Raising a lower bound a few operators at a time: one C–N π bond and one C–S π bond of the cation C=N[C+]=S with its H5–C1–N–C3 dihedral at 88°, in a state of higher spin

The cation C₂H₂NS⁺ (SMILES C=N[C+]=S, with its heavy atoms numbered from the left), turned about its C1–N bond so that the dihedral H5–C1–N–C3 is 88° (from 0°). Bond lengths in Å: C1–N 1.26; C3–S 1.53. We keep 4 electrons in 4 atom-centred combinations of RHF/6-31G* orbitals, and freeze the other 32. They are 1 = p(C1), 2 = p(N), 3 = p(C3), 4 = p(S).

Let a_p and b_p remove an up and a down electron from orbital p, and E_pq = a_p†a_q + b_p†b_q. Then H = Σ h_pq E_pq + ½ Σ (pq|rs) (E_pq E_rs − δ_qr E_ps) is defined by these rounded integrals, with h_pq = h_qp and (pq|rs) = (qp|rs) = (rs|pq). Any others are set to zero. That can drop small repulsion integrals, apart from their mean field, which we add to h. With that and the rounding, this H is only a model of the active space. Energies are in millihartree.
h11 = −1247, h22 = −1757, h33 = −1604, h44 = −1340, h12 = −152, h13 = 14, h23 = −151, h24 = 21, h34 = −127
(11|11) = 626, (11|22) = 360, (11|33) = 206, (11|44) = 132, (22|22) = 767, (22|33) = 357, (22|44) = 186, (33|33) = 647, (33|44) = 307, (44|44) = 497
(12|12) = 6, (23|23) = 5, (34|34) = 6
(11|12) = −4, (11|13) = 2, (11|14) = 3, (11|23) = −3, (11|34) = −2, (22|12) = −14, (22|13) = 3, (22|14) = −3, (22|23) = −6, (22|24) = 9, (22|34) = −8, (33|12) = −3, (33|14) = −3, (33|23) = −5, (33|24) = −2, (33|34) = −6, (44|23) = −6, (44|24) = 2, (44|34) = 4

Here we take a higher spin than the mean field has, and keep the same orbitals and geometry.

E₀ is the lowest energy of this finite-basis H for N↑ = 3 up and N↓ = 1 down electrons. Write u_p = a_p†a_p and d_p = b_p†b_p for the occupations. ⟨H⟩ is linear in the moments, the expectation values of normal-ordered products, which make up the reduced density matrices (RDMs). As H is real, we can take the state to be real, so that a product and its adjoint have the same moment. Minimizing ⟨H⟩ over all values of the moments that meet a chosen set of necessary conditions is a semidefinite program, and gives a lower bound (the variational 2-RDM method, or bootstrap).

The N-representability conditions that we impose are:
- Sum rules: ⟨(N↑ − 3)X⟩ = ⟨(N↓ − 1)X⟩ = 0, where X is 1, a_p†a_q or b_p†b_q.
- Products of occupations have the moments of some probability distribution over determinants. Any other moment has the box bounds ±0.5.
- The square O†O has ⟨O†O⟩ ≥ 0 for every real combination O of the operators in a chosen basis, so that their moment matrix ⟨A†B⟩ is positive semidefinite. It has a block for each way of changing N↑ and N↓: a†a (with b†b and 1), a†b, b†a, aa, ba, bb, a†a†, a†b†, b†b†, a, b, a† and b†. Complete blocks give the P (pair), Q (hole pair) and G (particle–hole) conditions.

This H is small enough to diagonalize, so we do that first. To make a trial state, we take the main kets of the exact lowest state, and optimize and round their amplitudes. This trial state, which we don't normalize, gives an upper bound. In its kets, pq creates the singlet pair a_p†b_q† + a_q†b_p†, pp creates a_p†b_p†, and a lone p creates a_p†.
ψ = 100|22 3 4⟩ − 73|22 1 4⟩ − 69|23 1 4⟩ + 65|12 3 4⟩ − 63|33 1 4⟩ − 50|33 2 4⟩ + 37|11 3 4⟩ + 35|33 1 2⟩ + 29|44 1 2⟩ − 28|22 1 3⟩ + 24|34 1 2⟩ + 20|11 2 4⟩ + 17|44 1 3⟩ + 14|44 2 3⟩ + 8|11 2 3⟩
Its energy is U ≈ −4741.574, and its correlation energy, counted from the determinant of its most occupied natural orbitals, is 42. The orbitals hold 0.81, 1.18, 1.02 and 0.99 electrons. By the gap we mean U minus the lower bound, and by a gain or loss a rise or fall of the lower bound. We also solve with complete blocks beforehand, and use that bound and E₀ to judge our progress and decide when to stop.

We start with the operators that act on a single orbital:
Complete blocks: a, b, a†, b†
Block a†a: 1, u1, u2, u3, u4, d1, d2, d3, d4
Block a†b: a1†b1, a2†b2, a3†b3, a4†b4
Block b†a: b1†a1, b2†a2, b3†a3, b4†a4
Block ba: b1a1, b2a2, b3a3, b4a4
Block a†b†: a1†b1†, a2†b2†, a3†b3†, a4†b4†
The bound is then −5069.

At each step we look for single operators or small groups that would rule out the current minimizer, and shortlist them, mainly by cheap estimates that use ψ. We try each candidate by solving again, and keep the one that raises the bound most per operator. Those that we show or work through are picked afterwards: the winner, and a sample that favours large gains and violations. Choices are made before rounding, and ties or very near ties are broken arbitrarily. Gains, losses and computed bounds follow from the rounded gaps, so a very small gain or loss shows as zero. Moments, matrix entries, weights and other diagnostics are each rounded from unrounded values, so they can disagree in the last digits, or show as zero when small. Numbers are computed in floating point unless they are called proved. Proved bounds are rounded outwards, and the windows between them come from the printed numbers, as do percentages. By the minimizer we mean the optimal moments, taken near their analytic centre if they aren't unique.

The dual solution is a certificate: it writes ⟨H⟩ as the bound plus nonnegative terms, such as weighted squares. A term's slack is its value in ψ, so the slacks add up to the gap and show where the bound, or ψ, falls short. In a tight certificate, an operator's square can therefore have a large weight only if the operator nearly annihilates ψ. A certificate's split into squares isn't unique, so squares that we quote in different places can come from different splits.

Step 1. The gap is 327. We try 29 candidates, and show 14.
(a) The minimizer has ⟨d4a3†a4⟩ = −0.5 (0.01 in ψ; coefficient 8 in ⟨H⟩, counting every term with this moment), ⟨u2a3†a4⟩ = 0.5 (0.11 in ψ; coefficient −16 in ⟨H⟩), ⟨u2⟩ = 0.60, ⟨u4⟩ = 0.90, ⟨d4⟩ = 0.10, ⟨u2d4⟩ = 0.10 and ⟨u3u4⟩ = 0.57. For O = a3†a4 + d4 − 0.6 u2,
⟨O†O⟩ = [⟨u4⟩ − ⟨u3u4⟩] + ⟨d4⟩ + 0.36⟨u2⟩ + 2⟨d4a3†a4⟩ − 1.2⟨u2a3†a4⟩ − 1.2⟨u2d4⟩ = 0.33 + 0.10 + 0.22 − 1.00 − 0.60 − 0.12 = −1.07, against 0.37 in ψ.
Adding a3†a4 would constrain ⟨d4a3†a4⟩, ⟨d2a3†a4⟩, ⟨u2a3†a4⟩ and ⟨d3a3†a4⟩, whose box-bound terms have slack 6 + 6 + 5 + 4 = 21. It gains 22.
(b) The minimizer has ⟨d2b1†b3⟩ = −0.5 (0.00 in ψ; coefficient 6 in ⟨H⟩), ⟨u3b1†b3⟩ = 0.5 (0.10 in ψ; coefficient 0 in ⟨H⟩), ⟨u3⟩ = 0.67, ⟨d1⟩ = 0.17, ⟨d2⟩ = 0.40, ⟨u3d2⟩ = 0.40 and ⟨d1d3⟩ = 0. For O = b3†b1 + 0.8 d2 − 0.7 u3,
⟨O†O⟩ = [⟨d1⟩ − ⟨d1d3⟩] + 0.64⟨d2⟩ + 0.49⟨u3⟩ + 1.6⟨d2b1†b3⟩ − 1.4⟨u3b1†b3⟩ − 1.12⟨u3d2⟩ = 0.17 + 0.26 + 0.33 − 0.80 − 0.70 − 0.45 = −1.19, against 0.15 in ψ.
Adding b3†b1 would constrain ⟨u3b1†b3⟩, ⟨d2b1†b3⟩, ⟨d4b1†b3⟩, ⟨u4b1†b3⟩ and ⟨u2b1†b3⟩, whose box-bound terms have slack 2 + 2 + 2 + 1 + 1 = 8. It gains 8.
(c) The minimizer has ⟨d4b2†b3⟩ = 0.5 (0.00 in ψ; coefficient −12 in ⟨H⟩) and ⟨d2d3⟩ = 0. For O = d4 − 0.7 b3†b2,
⟨O†O⟩ = ⟨d4⟩ + 0.49[⟨d2⟩ − ⟨d2d3⟩] − 1.4⟨d4b2†b3⟩ = 0.10 + 0.20 − 0.70 = −0.40, against 0.32 in ψ.
Adding b3†b2 would constrain ⟨u2b2†b3⟩, ⟨d1b2†b3⟩, ⟨d4b2†b3⟩, ⟨u3b2†b3⟩ and ⟨u4b2†b3⟩, whose box-bound terms have slack 2 + 2 + 2 + 1 + 1 = 8. It gains 7.
Gains from other candidates: a4†a1 → 10; a4†a3 → 18; b1†b2 → 14; b2†b1 → 19; b3†b4 → 22; b4†b3 → 18; a4†b3 → 13; b2a1 and b1a2 → 30; b4a3 → 13; b3a4 → 10; a4†b3† → 12.
We keep a3†a4, which moves an electron from p(S) to p(C3).

In tables, O combines the new operators, and perhaps some already in the basis, so that its square has a negative average at the minimizer.

Step 2. The gap is 305. We try 29 candidates, and show 8.
Terms with most slack, taking at most one from each block: the square of b2 − 0.78 b1 − 0.52 b3 − 0.05 b4 with weight 196 has 19; 235⟨u1u3u4d3⟩ has 16.
The off-diagonal moments that lower the minimizer's energy most, relative to ψ, are ⟨a2†a3⟩ = 0.37 (0.29 in ψ; coefficient −302 in ⟨H⟩), ⟨b3†b4⟩ = 0.18 (0.09 in ψ; coefficient −254 in ⟨H⟩), ⟨a3†a4⟩ = 0.18 (0.11 in ψ; coefficient −254 in ⟨H⟩) and ⟨b1†b2⟩ = 0.260 (0.225 in ψ; coefficient −304 in ⟨H⟩).
The minimizer has ⟨u4b3†b4⟩ = −0.5 (0.08 in ψ; coefficient 8 in ⟨H⟩) and ⟨d2b3†b4⟩ = 0.5 (0.00 in ψ; coefficient −16 in ⟨H⟩). For A = b4†b3, B = u2, C = u4 and D = d2,
⟨A†A⟩ = ⟨d3⟩ − ⟨d3d4⟩ = 0.33
⟨A†B⟩ = ⟨u2b3†b4⟩ = 0.5, ⟨B†B⟩ = ⟨u2⟩ = 0.60
⟨A†C⟩ = ⟨u4b3†b4⟩ = −0.5, ⟨B†C⟩ = ⟨u2u4⟩ = 0.50, ⟨C†C⟩ = ⟨u4⟩ = 0.90
⟨A†D⟩ = ⟨d2b3†b4⟩ = 0.5, ⟨B†D⟩ = ⟨u2d2⟩ = 0, ⟨C†D⟩ = ⟨u4d2⟩ = 0.40, ⟨D†D⟩ = ⟨d2⟩ = 0.40
So O = A − 0.7B + 0.7C − 0.7D has ⟨O†O⟩ = −1.7, against 0.50 in ψ.
Adding b4†b3 gains 35.
Other candidates:
add | O | ⟨O†O⟩ | in ψ | gain
a4†a2 | a4†a2 + d4 | −0.81 | 0.064 | 11
b1†b2 | b1†b2 + 0.8 d4 − 0.7 u1 + 0.7 u4 | −1.7 | 0.91 | 14
b2†b1 | b2†b1 − 0.7 u1 + 0.7 u4 | −1.1 | 0.42 | 19
b3†b1 | b3†b1 + 0.8 d2 − 0.7 u3 | −1.2 | 0.15 | 8
b3†b4 | b3†b4 + 0.8 d1 − 0.5 u2 | −1.1 | 0.11 | 24
a4†b3 | a4†b3 − 0.9 a4†b4 | −1.1 | <0.01 | 9
b4a3 | b3a3 − 0.9 b4a3 | −0.82 | 0.066 | 19
We keep b4†b3, which moves an electron from p(C3) to p(S).

Step 3. The gap is 269.8. We try 30 candidates, and show 12.
Slack in each block or other part of the certificate, leaving out any that rounds to zero: box bounds 97, determinants 38, a†a 9, a†b 9, ba 36, a†b† 33, b 27, a† 21.
(a) The minimizer has ⟨u4b1†b2⟩ = −0.5 (0.22 in ψ; coefficient 0 in ⟨H⟩), ⟨u1b1†b2⟩ = 0.5 (0.11 in ψ; coefficient −8 in ⟨H⟩), ⟨u1⟩ = 0.81, ⟨u4⟩ = 0.94, ⟨d1⟩ = 0.19, ⟨u1u4⟩ = 0.75 and ⟨d1d2⟩ = 0. For O = b2†b1 − 0.8 u1 + 0.7 u4,
⟨O†O⟩ = [⟨d1⟩ − ⟨d1d2⟩] + 0.64⟨u1⟩ + 0.49⟨u4⟩ − 1.6⟨u1b1†b2⟩ + 1.4⟨u4b1†b2⟩ − 1.12⟨u1u4⟩ = 0.19 + 0.52 + 0.46 − 0.80 − 0.70 − 0.84 = −1.17, against 0.41 in ψ.
Adding b2†b1 gains 19.1.
(b) The minimizer has ⟨d4b2†b3⟩ = 0.5 (0.00 in ψ; coefficient −12 in ⟨H⟩), ⟨d3b2†b4⟩ = 0.5 (0.00 in ψ; coefficient −4 in ⟨H⟩), ⟨d3⟩ = 0.32, ⟨d4⟩ = 0.06, ⟨d2d3⟩ = 0, ⟨d3d4⟩ = 0 and ⟨b3†b4⟩ = 0.12. For O = b2†b3 − d4 + 0.7 b4†b3,
⟨O†O⟩ = [⟨d3⟩ − ⟨d2d3⟩] + ⟨d4⟩ + 0.49[⟨d3⟩ − ⟨d3d4⟩] − 2⟨d4b2†b3⟩ − 1.4⟨d3b2†b4⟩ − 1.4⟨b3†b4⟩ = 0.32 + 0.06 + 0.16 − 1.00 − 0.70 − 0.17 = −1.33, against 0.32 in ψ.
Adding b2†b3 gains 9.2.
Gains from other candidates: a1†a2 → 9.7; a4†a1 → 9.4; b1†b2 → 13.3; b1†b2, b1†b3 and b2†b1 → 55.5; b4†b2 → 16.2; b2a1 and b1a2 → 30.6; b4a2 → 9.2; a1†b4† → 7.9; a1†b4† and a2†b4† → 22.6; a2†b4† → 10.8.
We keep b2†b1, which moves an electron from p(C1) to p(N). The operator b2†b1 − 0.4 d2 takes an electron from the antibonding combination of p(C1) and p(N), φ1 − 0.4φ2 (where φ_p is orbital p), which holds only 0.015 down electrons. So its square averages to only 0.017 in ψ, against 0.10 for b2†b1 alone. The new certificate has b2†b1 in the square of b2†b1 − 0.79 d2 − 0.14 u2 + 0.2 + …, with weight 102, and its cross terms with b2†b1 supply all of the coefficient −28 of ⟨u2b1†b2⟩ in ⟨H⟩.

Step 4. The gap is 250.7. We try 29 candidates, and show 6.
The minimizer has ⟨d4a1†a2⟩ = −0.5 (0.00 in ψ; coefficient 0 in ⟨H⟩), ⟨d1a1†a2⟩ = 0.5 (0.04 in ψ; coefficient −8 in ⟨H⟩), ⟨u2⟩ = 0.56, ⟨d1⟩ = 0.19, ⟨d4⟩ = 0.06, ⟨u1u2⟩ = 0.37 and ⟨d1d4⟩ = 0. For O = a1†a2 + 0.8 d4 − 0.7 d1,
⟨O†O⟩ = [⟨u2⟩ − ⟨u1u2⟩] + 0.64⟨d4⟩ + 0.49⟨d1⟩ + 1.6⟨d4a1†a2⟩ − 1.4⟨d1a1†a2⟩ − 1.12⟨d1d4⟩ = 0.19 + 0.04 + 0.09 − 0.80 − 0.70 + 0.00 = −1.18, against 0.31 in ψ.
Adding a1†a2 gains 44.3.
Other candidates:
add | O | ⟨O†O⟩ | in ψ | gain
a2†a1 | a2†a1 + d4 − 0.8 d1 | −1.2 | 0.45 | 19.2
b3†b1 | b3†b1 − 0.9 b2†b1 + 0.7 d2 | −1.4 | 0.19 | 10.5
a2†b4 | a2†b4 − a4†b4 | −1.0 | <0.01 | 11.6
b2a1 | b2a2 − 0.7 b2a1 | −0.49 | 0.16 | 39.3
a2†b4† | a2†b2† + 0.7 a2†b4† | −0.67 | 0.24 | 10.8
We keep a1†a2, which moves an electron from p(N) to p(C1).

Step 5. The gap is 206.4. We try 31 candidates, and show 6.
Terms with most slack: the square of d2 + 0.92 u2 − 0.75 b2†b1 − 1.24 + … with weight 189 has 26; the square of a2†b2† + 0.46 a3†b3† − 0.28 a1†b1† − 0.13 a4†b4† with weight 97 has 17.
Off the diagonal, the energy is lowered most by ⟨a2†a3⟩ = 0.37 (0.29 in ψ; coefficient −302 in ⟨H⟩), ⟨b3†b4⟩ = 0.14 (0.09 in ψ; coefficient −254 in ⟨H⟩), ⟨a3†a4⟩ = 0.15 (0.11 in ψ; coefficient −254 in ⟨H⟩) and ⟨b2†b3⟩ = 0.40 (0.36 in ψ; coefficient −302 in ⟨H⟩).
add | O | ⟨O†O⟩ | in ψ | gain
a2†a3, a3†a2, b2†b3, b3†b2 | d4 − 0.5 a2†a3 − 0.5 a3†a2 − 0.5 b2†b3 − 0.5 b3†b2 | −1.9 | 0.69 | 89.7
a3†a2, b1†b2, b1†b3, b3†b2 | d4 − 0.9 b1†b3 + 0.8 b1†b2 − 0.8 b3†b2 − 0.6 a3†a2 | −3.5 | 0.75 | 28.3
b2†b3 | b2†b3 − 0.9 b2†b1 − 0.7 d4 | −1.4 | 0.14 | 11.4
b3†b1 | b3†b1 − 0.8 b2†b1 + 0.6 d2 | −1.2 | 0.16 | 10.5
b4a3 | b3a3 − 0.8 b4a3 | −0.17 | 0.072 | 8.5
b2a4 | b2a2 + 0.7 b2a4 | −0.42 | 0.47 | 5.9
We keep a2†a3, a3†a2, b2†b3 and b3†b2. The operator b3†b2 − 1.5 d3 takes an electron from the antibonding combination of p(N) and p(C3), φ2 − 1.5φ3, which holds only 0.04 down electrons. So its square averages to only 0.12 in ψ, against 0.58 for b3†b2 alone. The new certificate has b3†b2 in the square of d2 − 0.99 d3 + 0.71 b3†b2 − 0.58 + …, with weight 68, and its cross terms with b3†b2 supply −152 of the coefficient −302 of ⟨b2†b3⟩ in ⟨H⟩.

Step 6. The gap is 116.7. We try 30 candidates, and show 15.
Slack by part: box bounds 51, determinants 4, a†a 41, a†b 5, ba 9, b 4, a† 3.
Terms with most slack: the square of d2 + 0.94 u2 − 0.65 b2†b1 − 1.23 + … with weight 223 has 17; the square of b1a1 − 0.18 b2a2 + 0.16 b4a4 − 0.07 b3a3 with weight 340 has 8; 14(0.5 + ⟨u2b2†b4⟩) has 8.
(a) The minimizer has ⟨u1b1†b4⟩ = −0.5 (0.02 in ψ; coefficient 6 in ⟨H⟩), ⟨u1d1⟩ = 0.00 and ⟨u1d4⟩ = 0.09. For O = b1a1 + 0.9 b4a1,
⟨O†O⟩ = ⟨u1d1⟩ + 0.81⟨u1d4⟩ + 1.8⟨u1b1†b4⟩ = 0.00 + 0.07 − 0.90 = −0.83, against 0.10 in ψ.
Adding b4a1 would constrain ⟨u1b1†b4⟩, whose box-bound term has slack 4. It gains 7.8.
(b) The minimizer has ⟨a1†b2†b1a2⟩ = −0.24 (0.15 in ψ; coefficient 12 in ⟨H⟩), ⟨u1⟩ = 0.75, ⟨d1⟩ = 0.21, ⟨d2⟩ = 0.42, ⟨u1u2⟩ = 0.41, ⟨d1d2⟩ = 0, ⟨b1†b2⟩ = 0.26 and ⟨d2a1†a2⟩ = 0.17. For O = b2†b1 + 0.7 a2†a1 − 0.7 d2,
⟨O†O⟩ = [⟨d1⟩ − ⟨d1d2⟩] + 0.49[⟨u1⟩ − ⟨u1u2⟩] + 0.49⟨d2⟩ + 1.4⟨a1†b2†b1a2⟩ − 1.4⟨b1†b2⟩ − 0.98⟨d2a1†a2⟩ = 0.21 + 0.17 + 0.21 − 0.34 − 0.36 − 0.17 = −0.28, against 0.26 in ψ.
Adding a2†a1 gains 24.2.
(c) The minimizer has ⟨d1a1†a4⟩ = −0.5 (0.01 in ψ; coefficient 6 in ⟨H⟩), ⟨d3a1†a4⟩ = 0.5 (0.03 in ψ; coefficient −6 in ⟨H⟩), ⟨d3⟩ = 0.27, ⟨u1u4⟩ = 0.65 and ⟨d1d3⟩ = 0. For O = a4†a1 + 0.7 d1 − 0.6 d3,
⟨O†O⟩ = [⟨u1⟩ − ⟨u1u4⟩] + 0.49⟨d1⟩ + 0.36⟨d3⟩ + 1.4⟨d1a1†a4⟩ − 1.2⟨d3a1†a4⟩ − 0.84⟨d1d3⟩ = 0.10 + 0.10 + 0.10 − 0.70 − 0.60 + 0.00 = −1.00, against 0.17 in ψ.
Adding a4†a1 would constrain ⟨d1a1†a4⟩, ⟨d3a1†a4⟩ and ⟨d2a1†a4⟩, whose box-bound terms have slack 3 + 3 + 3 = 9. It gains 9.5.
Gains from other candidates: a1†a3 → 4.4; a2†a4 → 12.3; b1†b2 → 20.8; b1†b4 → 8.4; b2†b4 → 12.9; b4†b2 → 13.6; a2†b4 → 11.4; a4†b1 → 7.8; b1†a3, b2†a3 and b4†a3 → 5.4; b2a1 → 17.8; b4a2 → 7.6; a4†b1† → 9.1.
We keep a2†a1, which moves an electron from p(C1) to p(N).

Step 7. The gap is 92.5. We try 29 candidates, and show 8.
Off the diagonal, the energy is lowered most by ⟨a3†a4⟩ = 0.19 (0.11 in ψ; coefficient −254 in ⟨H⟩), ⟨b3†b4⟩ = 0.17 (0.09 in ψ; coefficient −254 in ⟨H⟩) and ⟨u2b2†b4⟩ = −0.5 (0.07 in ψ; coefficient 18 in ⟨H⟩).
add | O | ⟨O†O⟩ | in ψ | gain
a2†a4 | a2†a4 + 0.9 d4 − 0.6 d3 | −1.0 | 0.56 | 12.3
b1†b2 | d1 − 0.5 b1†b2 + 0.4 u1 − 0.4 a1†a2 − 0.3 u2 | −0.060 | 0.060 | 9.5
b1†b4 | b1†b4 + 0.6 u1 − 0.6 u2 | −0.88 | 0.28 | 7.3
b2†b4 | b2†b4 − 0.6 u1 + 0.6 u2 | −0.88 | 0.26 | 12.8
b3†b1 | b3†b1 + 0.7 u2 − 0.6 u4 | −1.0 | 0.25 | 5.2
b4†b1 | b4†b1 + 0.6 u1 − 0.6 u2 | −0.89 | 0.35 | 7.7
a2†b4 | a2†b4 − 0.8 a2†b2 | −0.80 | 0.14 | 11.2
b4a1 | b1a1 + 0.9 b4a1 | −0.80 | 0.10 | 7.1
We keep b2†b4, which moves an electron from p(S) to p(N). The operator b2†b4 − 0.3 b2†b3 takes an electron from the combination of orbitals φ4 − 0.3φ3, which holds only 0.003 down electrons. So its square averages to only 0.0032 in ψ, against 0.033 for b2†b4 alone. The new certificate has b2†b4 in the square of b2†b3 − 0.69 d2 − 0.68 b2†b4 − 0.53 u2 + …, with weight 19, and its cross terms with b2†b4 supply 14 of the coefficient 18 of ⟨u2b2†b4⟩ in ⟨H⟩.

Step 8. The gap is 79.7. We try 30 candidates.
Terms with most slack: the square of u2 − 0.94 d1 + 0.61 u3 − 0.73 + … with weight 153 has 9; 18(0.5 + ⟨d2a2†a4⟩) has 8; the square of a4† + 0.62 a1† − 0.59 a2† − 0.5 a3† with weight 23 has 3.4.
As a check, we then solve for each operator not yet in block a†a, with these gains: a1†a3 → 4.9; a1†a4 → 9.7; a2†a4 → 12.2; a3†a1 → 4.0; a4†a1 → 9.0; a4†a2 → 11.0; a4†a3 → 11.0; b1†b2 → 9.5; b1†b3 → 4.5; b1†b4 → 7.9; b3†b1 → 5.2; b3†b4 → 9.4; b4†b1 → 8.5; b4†b2 → 2.3.
And for each not yet in block a†b: a1†b2 → 0.0; a1†b3 → 1.3; a1†b4 → 8.1; a2†b1 → 4.5; a2†b3 → 0.8; a2†b4 → 3.0; a3†b1 → 5.7; a3†b2 → 1.2; a3†b4 → 8.6; a4†b1 → 7.5; a4†b2 → 8.5; a4†b3 → 5.7.
And for each not yet in block ba: b2a1 → 7.9; b3a1 → 0.4; b4a1 → 7.4; b1a2 → 1.0; b3a2 → 0.5; b4a2 → 2.0; b1a3 → 3.6; b2a3 → 0.2; b4a3 → 6.7; b1a4 → 7.1; b2a4 → 5.0; b3a4 → 0.5.
The best of these is also the best of our candidates. We keep a2†a4, which moves an electron from p(S) to p(N). The new certificate has a2†a4 in the square of u2 + 0.8 u1 + 0.52 a2†a4 + 0.26 d2 − 1.56 + …, with weight 52, and its cross terms with a2†a4 supply 14 of the coefficient 18 of ⟨d2a2†a4⟩ in ⟨H⟩.

Step 9. The gap is 67.5. We try 29 candidates, and show 9.
(a) The minimizer has ⟨a3†b4†b3a4⟩ = −0.14 (0.04 in ψ; coefficient 12 in ⟨H⟩), ⟨d4a3†a4⟩ = 0.12 (0.01 in ψ; coefficient 8 in ⟨H⟩), ⟨b3†b4⟩ = 0.15 (0.09 in ψ; coefficient −254 in ⟨H⟩), ⟨u3⟩ = 0.69, ⟨d3⟩ = 0.30, ⟨d4⟩ = 0.12, ⟨u3u4⟩ = 0.57 and ⟨d3d4⟩ = 0. For O = a4†a3 − d4 + 0.7 b4†b3,
⟨O†O⟩ = [⟨u3⟩ − ⟨u3u4⟩] + ⟨d4⟩ + 0.49[⟨d3⟩ − ⟨d3d4⟩] − 2⟨d4a3†a4⟩ + 1.4⟨a3†b4†b3a4⟩ − 1.4⟨b3†b4⟩ = 0.12 + 0.12 + 0.15 − 0.24 − 0.20 − 0.21 = −0.26, against 0.12 in ψ.
Adding a4†a3 gains 11.3.
(b) The minimizer has ⟨u1b1†b4⟩ = −0.5 (0.02 in ψ; coefficient 6 in ⟨H⟩), ⟨d1⟩ = 0.13, ⟨u1d1⟩ = 0.01, ⟨u1d4⟩ = 0.11 and ⟨b1†b4⟩ = 0.02. For O = a1†b4 − 0.9 a1†b1,
⟨O†O⟩ = [⟨d4⟩ − ⟨u1d4⟩] + 0.81[⟨d1⟩ − ⟨u1d1⟩] − 1.8[⟨b1†b4⟩ − ⟨u1b1†b4⟩] = 0.01 + 0.10 − 0.94 = −0.83, against 0.034 in ψ.
Adding a1†b4 gains 8.0.
(c) The minimizer has ⟨u2b1†b3⟩ = −0.5 (0.09 in ψ; coefficient 6 in ⟨H⟩), ⟨u4b1†b3⟩ = 0.5 (0.13 in ψ; coefficient 0 in ⟨H⟩), ⟨u2⟩ = 0.69, ⟨u4⟩ = 0.88, ⟨u2u4⟩ = 0.57 and ⟨d1d3⟩ = 0. For O = b3†b1 + 0.7 u2 − 0.6 u4,
⟨O†O⟩ = [⟨d1⟩ − ⟨d1d3⟩] + 0.49⟨u2⟩ + 0.36⟨u4⟩ + 1.4⟨u2b1†b3⟩ − 1.2⟨u4b1†b3⟩ − 0.84⟨u2u4⟩ = 0.13 + 0.34 + 0.32 − 0.70 − 0.60 − 0.48 = −0.99, against 0.25 in ψ.
Adding b3†b1 gains 5.2.
Gains from other candidates: a1†a4 → 10.2; a4†a1 → 9.9; a4†a2 → 5.9; b1†b4 → 8.0; b1†a4 and b4†a1 → 5.4; b4a1 → 7.6.
We keep a4†a3, which moves an electron from p(C3) to p(S). The new certificate has a4†a3 in the square of u3 + 0.97 u1 + 0.29 a4†a3 − 2.59 + …, with weight 373.

Step 10. The gap is 56.2. We try 29 candidates, and show 8.
Off the diagonal, the energy is lowered most by ⟨b1†b2⟩ = 0.27 (0.23 in ψ; coefficient −304 in ⟨H⟩), ⟨b3†b4⟩ = 0.14 (0.09 in ψ; coefficient −254 in ⟨H⟩), ⟨u2b1†b3⟩ = −0.5 (0.09 in ψ; coefficient 6 in ⟨H⟩) and ⟨u1b1†b4⟩ = −0.5 (0.02 in ψ; coefficient 6 in ⟨H⟩).
add | O | ⟨O†O⟩ | in ψ | gain
a3†a1 | a3†a1 + 0.9 d1 + 0.5 d2 | −0.87 | 0.33 | 3.9
a4†a1 | a4†a1 + 0.7 d1 − 0.6 d3 | −1.1 | 0.17 | 9.7
b1†b4 | b1†b4 + 0.6 u1 − 0.6 u3 | −0.91 | 0.22 | 7.7
b2a1 | b1a1 − 0.4 b2a1 | −0.086 | 0.0063 | 9.6
b4a1 | b1a1 + 0.9 b4a1 | −0.84 | 0.10 | 7.3
b4a1, b1a3, b1a4 | b1a1 + 0.6 b4a1 + 0.5 b1a3 + 0.5 b1a4 | −1.5 | 0.11 | 19.3
a4†b1† | a4†b1† + 0.9 a1†b1† | −0.92 | 0.070 | 7.8
a4†b3† | a4†b4† + 0.8 a4†b3† | −0.071 | 0.028 | 4.1
We keep a4†a1, which moves an electron from p(C1) to p(S).

Step 11. The gap is 46.5. We try 31 candidates, and show 9.
Slack by part: box bounds 17.2, determinants 0.7, a†a 23.3, ba 2.1, b 3.1, a† 0.1.
Terms with most slack: the square of u2 + 0.44 u3 + 0.27 a1†a2 − 1.18 + … with weight 400 has 8; 6.0(0.5 + ⟨u1b1†b4⟩) has 3.1; 6.0(0.5 − ⟨u2b1†b4⟩) has 2.8.
(a) The minimizer has ⟨u4b1†b4⟩ = −0.35 (0.04 in ψ; coefficient 0 in ⟨H⟩), ⟨u4⟩ = 0.92, ⟨d1⟩ = 0.14, ⟨d4⟩ = 0.08, ⟨u4d1⟩ = 0.14, ⟨u4d4⟩ = 0.03 and ⟨b1†b4⟩ = 0.05. For O = a4†b4† + 0.9 a4†b1†,
⟨O†O⟩ = [1 − ⟨u4⟩ − ⟨d4⟩ + ⟨u4d4⟩] + 0.81[1 − ⟨u4⟩ − ⟨d1⟩ + ⟨u4d1⟩] + 1.8[⟨u4b1†b4⟩ − ⟨b1†b4⟩] = 0.03 + 0.06 − 0.72 = −0.63, against 0.065 in ψ.
Adding a4†b1† gains 2.2.
(b) The minimizer has ⟨u1b1†b2⟩ = 0.19 (0.11 in ψ; coefficient −8 in ⟨H⟩), ⟨u1d1⟩ = 0.007 (0.031 in ψ) and ⟨u1d2⟩ = 0.38. For O = b1a1 − 0.4 b2a1,
⟨O†O⟩ = ⟨u1d1⟩ + 0.16⟨u1d2⟩ − 0.8⟨u1b1†b2⟩ = 0.007 + 0.061 − 0.152 = −0.084, against 0.0063 in ψ.
Adding b2a1 gains 9.0.
Gains from other candidates: a1†a4 → 1.2; b1†b4 → 7.9; b4†b1 → 7.8; a1†b4 → 5.5; a1†b4† → 5.3; a2†b3† → 2.6; a4†b3† → 4.7.
We keep b2a1, which takes a pair from p(C1) and p(N). The operator b2a1 − 2.5 b1a1 takes an electron from the antibonding combination of p(N) and p(C1), φ2 − 2.5φ1, which holds only 0.015 down electrons. So its square averages to only 0.040 in ψ, against 0.41 for b2a1 alone. The new certificate has b2a1 in the square of b1a1 − 0.29 b2a1 + 0.06 b2a2, with weight 237, and its cross terms with b2a1 supply −8.0 of the coefficient −28 of ⟨d2a1†a2⟩ in ⟨H⟩.

Step 12. The gap is 37.5. We try 31 candidates, and show 9.
(a) The minimizer has ⟨u1b1†b4⟩ = −0.5 (0.02 in ψ; coefficient 6 in ⟨H⟩), ⟨u3b1†b4⟩ = 0.5 (0.03 in ψ; coefficient −6 in ⟨H⟩), ⟨u1⟩ = 0.73, ⟨u3⟩ = 0.69, ⟨d1⟩ = 0.10, ⟨u1u3⟩ = 0.42 and ⟨d1d4⟩ = 0. For O = b4†b1 + 0.6 u1 − 0.6 u3,
⟨O†O⟩ = [⟨d1⟩ − ⟨d1d4⟩] + 0.36⟨u1⟩ + 0.36⟨u3⟩ + 1.2⟨u1b1†b4⟩ − 1.2⟨u3b1†b4⟩ − 0.72⟨u1u3⟩ = 0.10 + 0.26 + 0.25 − 0.60 − 0.60 − 0.30 = −0.89, against 0.30 in ψ.
Adding b4†b1 would constrain ⟨u1b1†b4⟩, ⟨u2b1†b4⟩ and ⟨u3b1†b4⟩, whose box-bound terms have slack 3.1 + 2.8 + 2.8 = 8.7. It gains 8.4.
(b) The minimizer has ⟨d4⟩ = 0.10, ⟨u1d1⟩ = 0.02, ⟨u1d4⟩ = 0.09 and ⟨b1†b4⟩ = 0.03. For O = a1†b4 − 0.9 a1†b1,
⟨O†O⟩ = [⟨d4⟩ − ⟨u1d4⟩] + 0.81[⟨d1⟩ − ⟨u1d1⟩] − 1.8[⟨b1†b4⟩ − ⟨u1b1†b4⟩] = 0.01 + 0.06 − 0.95 = −0.88, against 0.034 in ψ.
Adding a1†b4 would constrain ⟨u1b1†b4⟩, whose box-bound term has slack 3.1. It gains 6.0.
(c) For O = a1†b1† + 0.9 a1†b4†,
⟨O†O⟩ = [1 − ⟨u1⟩ − ⟨d1⟩ + ⟨u1d1⟩] + 0.81[1 − ⟨u1⟩ − ⟨d4⟩ + ⟨u1d4⟩] + 1.8[⟨u1b1†b4⟩ − ⟨b1†b4⟩] = 0.19 + 0.21 − 0.95 = −0.55, against 0.42 in ψ.
Adding a1†b4† would constrain ⟨u1b1†b4⟩, whose box-bound term has slack 3.1. It gains 6.3.
Gains from other candidates: b1†b4 → 8.2; a1†b4, a3†b1 and a3†b4 → 9.9; b4a1 → 6.0; b1a4 → 2.1; a1†b3† → 2.3; a3†b2† → 1.7.
We keep b4†b1, which moves an electron from p(C1) to p(S).

Step 13. The gap is 29.08. We try 31 candidates, and show 7.
Slack by part: box bounds 8.4, determinants 0.2, a†a 17.8, ba 0.2, b 2.2, a† 0.3.
Terms with most slack: the square of u2 + 0.73 u3 + 0.55 u1 − 1.57 + … with weight 313 has 7; 6.0(0.5 + ⟨d2a1†a3⟩) has 2.2.
Off the diagonal, the energy is lowered most by ⟨b3†b4⟩ = 0.18 (0.09 in ψ; coefficient −254 in ⟨H⟩), ⟨a3†a4⟩ = 0.128 (0.105 in ψ; coefficient −254 in ⟨H⟩), ⟨u2b1†b3⟩ = −0.5 (0.09 in ψ; coefficient 6 in ⟨H⟩) and ⟨d2a1†a3⟩ = −0.5 (−0.13 in ψ; coefficient 6 in ⟨H⟩).
add | O | ⟨O†O⟩ | in ψ | gain
a1†a3 | d1 + 0.8 a1†a3 | −0.53 | 0.25 | 4.63
b3†b1 | b3†b1 + 0.7 u2 − 0.6 u4 | −1.0 | 0.25 | 6.25
b3†b4 | b3†b4 − 0.7 d3 − 0.5 u3 + 0.4 u4 | −0.12 | 0.066 | 8.55
b4†b2 | b4†b1 − 0.8 b4†b2 + 0.7 b4†b3 + 0.5 a2†a4 | −0.17 | 0.13 | 5.85
b1†a3, b3†a1 | b3†a3 + 0.9 b3†a1 + 0.6 b1†a3 | −0.60 | 0.84 | 1.18
b1a3 | b1a1 + 0.9 b1a3 | −0.80 | 0.070 | 3.61
b2b1, b3b2 | b2b1 − b3b2 | −0.071 | 0 | 1.85
We keep b3†b4, which moves an electron from p(S) to p(C3). The operator b3†b4 − 0.3 d3 takes an electron from the combination of orbitals φ4 − 0.3φ3, which holds only 0.003 down electrons. So its square averages to only 0.0032 in ψ, against 0.033 for b3†b4 alone. The new certificate has b3†b4 in the square of d3 − 0.98 b3†b4 + 0.54 d2 − 1.3 + …, with weight 137.

Step 14. The gap is 20.53. We try 31 candidates, and show 11.
Terms with most slack: the square of u2 + 0.59 d2 + 0.5 a3†a2 − 1.31 + … with weight 310 has 3.9; 6.0(0.5 + ⟨d2a1†a3⟩) has 2.2; 4.0(0.5 + ⟨d1a1†a3⟩) has 1.9.
(a) The minimizer has ⟨d1a1†a3⟩ = −0.5 (−0.02 in ψ; coefficient 4 in ⟨H⟩), ⟨u1d1⟩ = 0.03 and ⟨u3d1⟩ = 0.11. For O = b1a1 + 0.9 b1a3,
⟨O†O⟩ = ⟨u1d1⟩ + 0.81⟨u3d1⟩ + 1.8⟨d1a1†a3⟩ = 0.03 + 0.09 − 0.90 = −0.78, against 0.070 in ψ.
Adding b1a3 would constrain ⟨d1a1†a3⟩ and ⟨u3b1†b3⟩, whose box-bound terms have slack 1.9 + 1.6 = 3.5. It gains 3.38.
(b) The minimizer has ⟨u2b1†b3⟩ = −0.5 (0.09 in ψ; coefficient 6 in ⟨H⟩), ⟨u4b1†b3⟩ = 0.5 (0.13 in ψ; coefficient 0 in ⟨H⟩), ⟨u2⟩ = 0.64, ⟨u4⟩ = 0.94, ⟨d1⟩ = 0.11, ⟨u2u4⟩ = 0.57 and ⟨d1d3⟩ = 0. For O = b3†b1 + 0.7 u2 − 0.6 u4,
⟨O†O⟩ = [⟨d1⟩ − ⟨d1d3⟩] + 0.49⟨u2⟩ + 0.36⟨u4⟩ + 1.4⟨u2b1†b3⟩ − 1.2⟨u4b1†b3⟩ − 0.84⟨u2u4⟩ = 0.11 + 0.31 + 0.34 − 0.70 − 0.60 − 0.48 = −1.02, against 0.25 in ψ.
Adding b3†b1 would constrain ⟨u3b1†b3⟩, ⟨u4b1†b3⟩ and ⟨u2b1†b3⟩, whose box-bound terms have slack 1.6 + 1.5 + 1.2 = 4.3. It gains 5.50.
Gains from other candidates: a1†a3 → 4.30; b1†b3 → 4.60; b1†b4 → 1.43; a3†b1 → 3.80; a4†b2 → 0.68; b3†a1 → 0.34; b3a1 → 1.26; a3†b1† → 1.27; a3†b2† → 1.43.
We keep b3†b1, which moves an electron from p(C1) to p(C3). The new certificate has b3†b1 in the square of d2 + 0.9 d3 + 0.75 b3†b1 − 0.88 + …, with weight 38.

Step 15. The gap is 15.03. We try 30 candidates, and show 10.
Terms with most slack: the square of u2 + 0.58 a3†a2 + 0.56 u1 − 1.29 + … with weight 238 has 3.8; 6.0(0.5 + ⟨d2a1†a3⟩) has 2.2; 4.0(0.5 + ⟨d1a1†a3⟩) has 1.9.
(a) The minimizer has ⟨d1a1†a3⟩ = −0.5 (−0.02 in ψ; coefficient 4 in ⟨H⟩), ⟨u3⟩ = 0.72, ⟨d1⟩ = 0.11 and ⟨u1u3⟩ = 0.43. For O = d1 + 0.8 a1†a3,
⟨O†O⟩ = ⟨d1⟩ + 0.64[⟨u3⟩ − ⟨u1u3⟩] + 1.6⟨d1a1†a3⟩ = 0.11 + 0.19 − 0.80 = −0.50, against 0.25 in ψ.
Adding a1†a3 gains 4.37.
(b) The minimizer has ⟨d1b3†b4⟩ = −0.011 (0.000 in ψ; coefficient −4 in ⟨H⟩), ⟨d4b1†b3⟩ = 0.008 (0.000 in ψ; coefficient 0 in ⟨H⟩), ⟨d3b1†b4⟩ = −0.008 (0.000 in ψ; coefficient −6 in ⟨H⟩), ⟨d1d3⟩ = 0, ⟨d1d4⟩ = 0 and ⟨d3d4⟩ = 0. For O = b3b1 + b4b1 − 0.9 b4b3,
⟨O†O⟩ = ⟨d1d3⟩ + ⟨d1d4⟩ + 0.81⟨d3d4⟩ + 2⟨d1b3†b4⟩ + 1.8⟨d3b1†b4⟩ − 1.8⟨d4b1†b3⟩ = 0.000 + 0.000 + 0.000 − 0.022 − 0.014 − 0.014 = −0.050, against 0 in ψ.
Adding b3b1, b4b1 and b4b3 gains 0.96.
Gains from other candidates: a3†a1 → 3.94; a4†a2 → 1.34; a3†b1 → 2.32; b3†a1 and b3†a2 → 0.99; b4a2 → 0.28; b1a3 → 1.85; a1†b3† → 1.41; a3†b1† → 0.12.
We keep a1†a3, which moves an electron from p(C3) to p(C1). The new certificate has a1†a3 in the square of a4†a1 + 0.91 u3 − 0.51 u2 − 0.48 d2 − 0.44 a1†a3 + …, with weight 14, and its cross terms with a1†a3 supply all of the coefficient 6 of ⟨d2a1†a3⟩ in ⟨H⟩.

If a square averages to −v at the minimizer, forcing it up to zero should raise the bound by about kv²/2, where k is its stiffness. A new operator often gains more than that, since it allows other squares too. One extra solve gives the stiffness of every square: 1/k = gᵀ(∇²Φ)⁻¹g, where g is the gradient of that average with respect to the independent moments, and Φ = −μ Σ log det is the interior-point solver's barrier, summed over the blocks and scalar inequalities, at the central path's point with μ = gap/200. These estimates can be a poor guide, so we leave them out at steps where box bounds account for much of the gap.

Step 16. The gap is 10.66. We try 30 candidates, and show 8.
Slack by part: determinants 0.1, a†a 10.6.
Terms with most slack: the square of u2 + 0.59 u1 + 0.55 a3†a2 − 1.32 + … with weight 253 has 3.7.
Off the diagonal, the energy is lowered most by ⟨b3†b4⟩ = 0.123 (0.091 in ψ; coefficient −254 in ⟨H⟩), ⟨a3†a4⟩ = 0.123 (0.105 in ψ; coefficient −254 in ⟨H⟩) and ⟨a2†a4⟩ = −0.137 (−0.114 in ψ; coefficient 42 in ⟨H⟩).
add | lowest eigenvector of the enlarged matrix | eigenvalue −v | eigenvector's square in ψ | k | kv²/2 | gain
a3†a1 | 0.6 a3†a1 − 0.6 b2†b1 − 0.2 u1 + 0.2 u3 + … | −0.090 | 0.0072 | 0.87 | <0.01 | 2.26
a4†a2 | 0.7 a4†a2 + 0.5 b3†b4 + 0.2 d4 + 0.2 a2†a4 + … | −0.10 | 0.021 | 11 | 0.06 | 1.43
a1†b3 | 0.8 a1†b3 − 0.6 a3†b3 − 0.2 a4†b4 − 0.2 a1†b1 + … | −0.039 | 0.0001 | 470 | 0.36 | 0.32
a2†b3 | 0.7 a2†b3 − 0.6 a4†b4 − 0.3 a2†b2 − 0.1 a1†b1 + … | −0.046 | 0.0001 | 990 | 1.0 | 1.10
a2†b4 | 0.8 a2†b4 − 0.5 a4†b4 − 0.3 a2†b2 − 0.2 a1†b1 + … | −0.059 | 0.0019 | 740 | 1.3 | 1.32
a4†b1 | 0.7 a4†b1 + 0.5 a1†b1 + 0.4 a2†b2 + 0.3 a3†b3 + … | −0.016 | 0.0001 | 530 | 0.07 | 0.09
b3a1, b4a2 | 0.5 b4a2 − 0.5 b3a1 + 0.4 b4a4 + 0.4 b2a1 + … | −0.076 | 0.0078 | 450 | 1.3 | 1.16
a3†b2† | 0.6 a2†b2† + 0.6 a3†b2† + 0.5 a3†b3† − 0.2 a4†b4† + … | −0.054 | 0.0091 | 560 | 0.82 | 1.38
We keep a3†a1, which moves an electron from p(C1) to p(C3). The new certificate has a3†a1 in the square of u2 + 0.75 a3†a2 − 0.36 a3†a1 − 1.08 + …, with weight 112, and its cross terms with a3†a1 supply −60 of the coefficient −304 of ⟨a1†a2⟩ in ⟨H⟩.

Steps 17 to 21, showing only what we keep:
step | gap | add | O | ⟨O†O⟩ | in ψ | gain
17 | 8.40 | a1†a4 | b3†b4 + 0.8 a1†a4 + 0.7 a2†a4 − 0.3 b3†b2 | −0.068 | 0.032 | 1.82
18 | 6.58 | b1†b2 | a1†a3 − d1 + 0.8 a2†a3 − 0.7 a1†a4 − 0.6 a2†a4 + 0.6 b1†b2 | −0.027 | 0.041 | 1.24
19 | 5.34 | a4†a2 | a4†a2 + b3†b4 + 0.4 a3†a2 − 0.4 d3 | −0.063 | 0.0068 | 1.19
20 | 4.15 | b4†b2 | b4†b1 − 0.9 b4†b2 + 0.6 b4†b3 + 0.5 u1 − 0.5 a1†a2 − 0.3 u2 | −0.081 | 0.085 | 1.22
21 | 2.933 | a2†b3, a3†b2 | a2†b3 − 0.9 a2†b2 − 0.9 a3†b2 | −0.055 | 0.0011 | 1.562

With 25 operators added, the bound is −4742.945 and the gap is 1.371. We stop here to keep the program small.

To judge what completing one block would gain, we can add up kv²/2 over the negative eigenvectors that it would have at the last minimizer:
block | lowest eigenvalue | Σ kv²/2 | gain
a†a | −0.022 | 0.042 | 0.374
a†b | −0.029 | 0.46 | 1.358
b†a | −0.00078 | 0.001 | 0.001
aa | 0.018 | 0 | 0.000
ba | −0.026 | 0.073 | 0.468
bb | −0.0055 | 0.24 | 0.389
a†a† | −0.0052 | 0.50 | 0.688
a†b† | −0.013 | 0.21 | 0.504
b†b† | 0.019 | 0 | 0.000
Completing every block, which gives all of P, Q and G, would leave a gap of 0.013. Adding the T1 and T2 conditions as well, ⟨O†O + OO†⟩ ≥ 0 for every cubic O, would leave 0.013.

To see which of the first 18 choices still matter, we take each out of the final basis in turn:
operators | gain when added | loss if removed now
a3†a4 | 22 | 2.04
b4†b3 | 35 | 2.88
b2†b1 | 19.1 | 16.82
a1†a2 | 44.3 | 5.20
a2†a3, a3†a2, b2†b3, b3†b2 | 89.7 | 52.4
a2†a1 | 24.2 | 6.71
b2†b4 | 12.8 | 0.683
a2†a4 | 12.2 | 0.443
a4†a3 | 11.3 | 1.91
a4†a1 | 9.7 | 1.251
b2a1 | 9.0 | 1.082
b4†b1 | 8.4 | 8.91
b3†b4 | 8.55 | 3.81
b3†b1 | 5.50 | 4.41
a1†a3 | 4.37 | 1.295
a3†a1 | 2.26 | 1.583
a1†a4 | 1.82 | 0.601
b1†b2 | 1.24 | 1.272

The sum-of-squares certificate for the conditions that we chose, rounded to rational numbers and verified in exact arithmetic, proves E₀ ≥ −4742.945. These are some of its main squares:
weight | operator | slack
567 | u2 + 0.8 d2 + 0.5 u3 − 1.92 + … | 0.23
274 | d3 + 0.63 u3 − 0.39 b3†b4 − 0.83 + … | 0.21
230 | u1 + 0.82 d1 − 0.43 a1†a2 − 1.12 + … | 0.38
145 | b2†b1 − 0.55 d2 + 0.39 d1 + 0.23 a1†a2 + … | 0.20
115 | a4†a3 + 0.65 u3 + 0.58 a4†a1 − 0.37 + … | 0.10
48 | a3†a2 − 0.7 a3†a1 − 0.66 u3 + 0.47 + … | 0.03
To see why u3 and the constant go together, note that u3|12 3 4⟩ = |12 3 4⟩. So this ket of ψ is annihilated by u3 − 1. Its square averages to 0.26 in ψ, against 0.74 for u3 alone.

With the trial state, we have proved −4742.945 ≤ E₀ ≤ −4741.573, a window of 1.372, or 3.3% of ψ's correlation energy. Our earlier diagonalization gave E₀ ≈ −4741.587, so the lower bound is off by 1.358 and the upper by 0.014.